Closed-walk bounds for the Γ-matrix Kitaev model on a five-coordinated tetragonal net, K = (3, 1, 3)

Spins 3/2, each with five anticommuting Hermitian matrices Γ that square to 1, sit on an infinite five-coordinated tetragonal net. Its 3D cell has four sites (A1 to A4), and A2(1,1,1) is A2 shifted by (1,1,1) cells. Each cell's ten bonds form three symmetry classes:
class 1, K₁ = 3: A1–A2(1,1,1), A1–A4, A2–A3, A3–A4(0,0,1) (making chains)
class 2, K₂ = 1: A1–A3(1,1,0), A2–A4(0,−1,0) (making dimers)
class 3, K₃ = 3: A1–A2, A1–A4(0,1,1), A2–A3(−1,0,−1), A3–A4 (making chains)
A site uses a different Γ for each of its bonds in H = Σ K ΓᵢΓⱼ. Bound the ground-state energy per site, e, without assuming a flux sector.

Bounds are rounded outwards (lower ones down, upper ones up), and any percentage after “over” down. Gaps come from the printed bounds.

Kitaev's mapping turns H into free Majorana fermions with conserved bond signs uᵢⱼ = −uⱼᵢ = ±1. For the best signs, e = −⟨|ε|⟩/2, averaged over the eigenvalues ε of Mᵢⱼ = iKuᵢⱼ. Row sums show |ε| ≤ 13. The moments μₙ = ⟨εⁿ⟩ count closed walks, and odd loops cancel against their reverses. Let w₁ be the mean product of iu around these loops, from −1 (π flux) to 1:
w₁: A1–A2–A3–A4, two squares a cell
With ΣK² = 37 at A1,
  μ₂ = 37
  μ₄ = 2413 + 324w₁
  μ₆ = 186949 + 54432w₁
  μ₈ = 15824737 + 7133184w₁ + 805464v
where −1 ≤ v ≤ 1 averages the 82 further loops a cell that 8 steps can trace.

Cauchy–Schwarz gives e ≥ −√μ₂/2 ≥ −3.0414. An even polynomial that touches t = |ε| from above at 3 and 8 uses more:
  83520 + 13465t² − 170t⁴ + t⁶ − 63888t = (t − 3)²(t − 8)²(145 + 22t + t²) ≥ 0.
Averaging gives 63888⟨|ε|⟩ ≤ 358464 − 648w₁, which is at most 359112, at w₁ = −1. So e ≥ −14963/5324 > −2.8105.

For a trial sector, take u = 1 along each bond as listed, but −1 on A1–A2(1,1,1) and A3–A4(0,0,1), repeated in every cell. Then w₁ = −1, and this sector has μ₄ = 2089 and μ₆ = 132517. Hölder's inequality gives e ≤ −√(μ₂³/μ₄)/2 ≤ −2.4620, and polynomials under |ε| of degree 8 and 32 give −2.6352 and −2.7271. An uncertified band sum is −2.7360.

Any even polynomial above |ε| on [0, 13] bounds e from below once every loop is given its worst flux. A linear program picks one of each degree, and Sturm's theorem checks it. The last two columns describe the uncertified optimum, and like the gap they use the loop relations.
degree | loop types | e ≥ | with loop relations | relative gap to −2.7271 | touches at t | w₁
2 | 0 | −3.0414 | −3.0414 | 12% | 6.1 | –
4 | 1 | −2.9548 | −2.9548 | 8.3% | 5.6, 13.0 | −1
6 | 1 | −2.8073 | −2.8073 | 2.9% | 3.4, 8.1 | −1
8 | 22 | −2.8073 | −2.7973 | 2.6% | 3.2, 8.0, 13.0 | −1
10 | 180 | −2.8073 | −2.7702 | 1.6% | 2.6, 6.9, 8.9 | −0.96
The 3502 loop relations at degree 10 are among the linear inequalities that follow when two loops' signs fix that of a third.

The best lower bound is the table's entry for degree 10 with loop relations, from a separate polynomial that isn't printed. So −2.7702 ≤ e ≤ −2.7271. At degree 10 with the loop relations, w₁ ≥ −0.01 would force e ≥ −2.7267, so over 50% of those squares have π flux.